Temple's inequality for the spin-1/2 XXZ model on a wheel with six spokes

The bonds ⟨ij⟩ are 1–2, 1–6, 1–7, 2–3, 2–7, 3–4, 3–7, 4–5, 4–7, 5–6, 5–7, 6–7. H = Σ J [Δ SᵢᶻSⱼᶻ − SᵢˣSⱼˣ − SᵢʸSⱼʸ], in the sector whose total Sᶻ is N below its maximum. Enclose the lowest eigenvalue E₀ for
  (a) N = 3; J = 4; Δ = 4
  (b) N = 3; J = 4; Δ = 1/2
  (c) N = 3; J = 4; Δ = 1

Bounds on energies and overlaps are rounded outwards (lower ones down, upper ones up). Percentages come from the rounded numbers as printed.

(a) No off-diagonal element is positive, so by Perron–Frobenius some ground state is nonnegative and has every symmetry. Up to the site permutations (1 2 3 4 5 6) and (1 3)(4 6), the amplitudes (with their weights) are ψ₁ on ↓↓↓↑↑↑↑ (6), ψ₂ on ↓↓↑↓↑↑↑ (12), ψ₃ on ↓↓↑↑↑↑↓ (6), ψ₄ on ↓↑↓↑↓↑↑ (2), ψ₅ on ↓↑↓↑↑↑↓ (6), ψ₆ on ↓↑↑↓↑↑↓ (3). The weight w counts the configurations that share an amplitude. H is symmetric for the squared norm Σ wψ², and ⟨H⟩ = Σ wψ(Hψ)/Σ wψ². On the amplitudes, H acts as
  (Hψ)₁ = 8ψ₁ − 4ψ₂ − 4ψ₃ − 2ψ₅
  (Hψ)₂ = −2ψ₁ − 12ψ₂ − 2ψ₃ − 2ψ₄ − 2ψ₅ − 2ψ₆
  (Hψ)₃ = −4ψ₁ − 4ψ₂ − 4ψ₅
  (Hψ)₄ = −12ψ₂ − 24ψ₄ − 6ψ₅
  (Hψ)₅ = −2ψ₁ − 4ψ₂ − 4ψ₃ − 2ψ₄ − 16ψ₅ − 4ψ₆
  (Hψ)₆ = −8ψ₂ − 8ψ₅ − 16ψ₆

Delete row and column 4. What is left maps (1, 2, 2, 4, 5) to (−16, −48, −28, −102, −128), so none of its levels is below the smallest entry-by-entry ratio of the second vector to the first (Barta). By interlacing, the second level of these equations is at least β = −128/5. Then ⟨(H − E₀)(H − β)⟩ ≥ 0 gives E₀ ≥ ⟨H⟩ − σ²/(β − ⟨H⟩), for a state of variance σ² with ⟨H⟩ < β (Temple), while E₀ ≤ ⟨H⟩.

ψ = (0, 1, 0, 4, 1, 1) has Hψ = (−6, −24, −8, −114, −32, −32), and
  ⟨ψ|ψ⟩ = 12 + 32 + 6 + 3 = 53
  ⟨ψ|Hψ⟩ = −288 − 912 − 192 − 96 = −1488
  ⟨Hψ|Hψ⟩ = 216 + 6912 + 384 + 25992 + 6144 + 3072 = 42720
So ⟨H⟩ = −1488/53 ≤ −28.0754 and σ² = 42720/53 − (1488/53)² ≈ 17.8056. In terms of the three sums, Temple's bound is (β⟨ψ|Hψ⟩ − ⟨Hψ|Hψ⟩)/(β⟨ψ|ψ⟩ − ⟨ψ|Hψ⟩), so E₀ ≥ [−(128/5)·(−1488) − 42720]/[−(128/5)·53 + 1488] = −1446/41 ≥ −35.2683.

ψ = (1, 3, 1, 14, 5, 5) has Hψ = (−18, −88, −36, −402, −146, −144), and
  ⟨ψ|ψ⟩ = 6 + 108 + 6 + 392 + 150 + 75 = 737
  ⟨ψ|Hψ⟩ = −108 − 3168 − 216 − 11256 − 4380 − 2160 = −21288
  ⟨Hψ|Hψ⟩ = 1944 + 92928 + 7776 + 323208 + 127896 + 62208 = 615960
So ⟨H⟩ = −21288/737 ≤ −28.8846 and σ² = 615960/737 − (21288/737)² ≈ 1.4426. Then E₀ ≥ [−(128/5)·(−21288) − 615960]/[−(128/5)·737 + 21288] ≥ −29.3239. This state's squared overlap with the ground state is at least (β − ⟨H⟩)/(β − E₀) (Eckart), and so by the lower bound at least 0.882.

Hence −29.3239 ≤ E₀ ≤ −28.8846, a gap of 9.0% of the trial energy's depth below the best unsymmetrized configuration (at −24). Numerically (uncertified) E₀ ≈ −28.9259, so the lower bound has 91% of the slack.

(b) Now
  (Hψ)₁ = ψ₁ − 4ψ₂ − 4ψ₃ − 2ψ₅
  (Hψ)₂ = −2ψ₁ − 5ψ₂ − 2ψ₃ − 2ψ₄ − 2ψ₅ − 2ψ₆
  (Hψ)₃ = −4ψ₁ − 4ψ₂ − 4ψ₅
  (Hψ)₄ = −12ψ₂ − 3ψ₄ − 6ψ₅
  (Hψ)₅ = −2ψ₁ − 4ψ₂ − 4ψ₃ − 2ψ₄ − 2ψ₅ − 4ψ₆
  (Hψ)₆ = −8ψ₂ − 8ψ₅ − 2ψ₆

Delete row and column 2. What is left maps (2, 3, 4, 5, 5) to (−20, −28, −42, −54, −50), so β = −54/5.

ψ = (1, 2, 1, 3, 2, 3) has Hψ = (−15, −30, −20, −45, −36, −38), and
  ⟨ψ|ψ⟩ = 6 + 48 + 6 + 18 + 24 + 27 = 129
  ⟨ψ|Hψ⟩ = −90 − 720 − 120 − 270 − 432 − 342 = −1974
  ⟨Hψ|Hψ⟩ = 1350 + 10800 + 2400 + 4050 + 7776 + 4332 = 30708
So ⟨H⟩ = −1974/129 = −658/43 ≤ −15.3023 and σ² = 30708/129 − (1974/129)² ≈ 3.8853. Then E₀ ≥ [−(54/5)·(−1974) − 30708]/[−(54/5)·129 + 1974] = −1956/121 ≥ −16.1653.

ψ = (5, 9, 6, 14, 11, 12) has Hψ = (−77, −141, −100, −216, −168, −184), and
  ⟨ψ|ψ⟩ = 150 + 972 + 216 + 392 + 726 + 432 = 2888
  ⟨ψ|Hψ⟩ = −2310 − 15228 − 3600 − 6048 − 11088 − 6624 = −44898
  ⟨Hψ|Hψ⟩ = 35574 + 238572 + 60000 + 93312 + 169344 + 101568 = 698370
So ⟨H⟩ = −44898/2888 ≤ −15.5463 and σ² = 698370/2888 − (44898/2888)² ≈ 0.1273. Then E₀ ≥ [−(54/5)·(−44898) − 698370]/[−(54/5)·2888 + 44898] ≥ −15.5733. This state's squared overlap with the ground state is at least 0.994.

Hence −15.5733 ≤ E₀ ≤ −15.5463, a gap of 0.22% of the trial energy's depth below the best unsymmetrized configuration (at −3). Numerically E₀ ≈ −15.5544, so the lower bound has 70% of the slack.

(c) Now
  (Hψ)₁ = 2ψ₁ − 4ψ₂ − 4ψ₃ − 2ψ₅
  (Hψ)₂ = −2ψ₁ − 6ψ₂ − 2ψ₃ − 2ψ₄ − 2ψ₅ − 2ψ₆
  (Hψ)₃ = −4ψ₁ − 4ψ₂ − 4ψ₅
  (Hψ)₄ = −12ψ₂ − 6ψ₄ − 6ψ₅
  (Hψ)₅ = −2ψ₁ − 4ψ₂ − 4ψ₃ − 2ψ₄ − 4ψ₅ − 4ψ₆
  (Hψ)₆ = −8ψ₂ − 8ψ₅ − 4ψ₆

Delete row and column 2. What is left maps (1, 1, 2, 2, 2) to (−6, −12, −24, −26, −24), so β = −13.

ψ = (1, 2, 1, 4, 3, 3) has Hψ = (−16, −36, −24, −66, −46, −52), and
  ⟨ψ|ψ⟩ = 6 + 48 + 6 + 32 + 54 + 27 = 173
  ⟨ψ|Hψ⟩ = −96 − 864 − 144 − 528 − 828 − 468 = −2928
  ⟨Hψ|Hψ⟩ = 1536 + 15552 + 3456 + 8712 + 12696 + 8112 = 50064
So ⟨H⟩ = −2928/173 ≤ −16.9248 and σ² = 50064/173 − (2928/173)² ≈ 2.9365. Then E₀ ≥ [−13·(−2928) − 50064]/[−13·173 + 2928] ≥ −17.6731.

ψ = (4, 8, 5, 14, 10, 11) has Hψ = (−64, −136, −88, −240, −172, −188), and
  ⟨ψ|ψ⟩ = 96 + 768 + 150 + 392 + 600 + 363 = 2369
  ⟨ψ|Hψ⟩ = −1536 − 13056 − 2640 − 6720 − 10320 − 6204 = −40476
  ⟨Hψ|Hψ⟩ = 24576 + 221952 + 46464 + 115200 + 177504 + 106032 = 691728
So ⟨H⟩ = −40476/2369 ≤ −17.0856 and σ² = 691728/2369 − (40476/2369)² ≈ 0.0707. Then E₀ ≥ [−13·(−40476) − 691728]/[−13·2369 + 40476] ≥ −17.1031. This state's squared overlap with the ground state is at least 0.995.

Hence −17.1031 ≤ E₀ ≤ −17.0856, a gap of 0.16% of the trial energy's depth below the best unsymmetrized configuration (at −6). Numerically E₀ ≈ −17.0891, so the lower bound has 80% of the slack.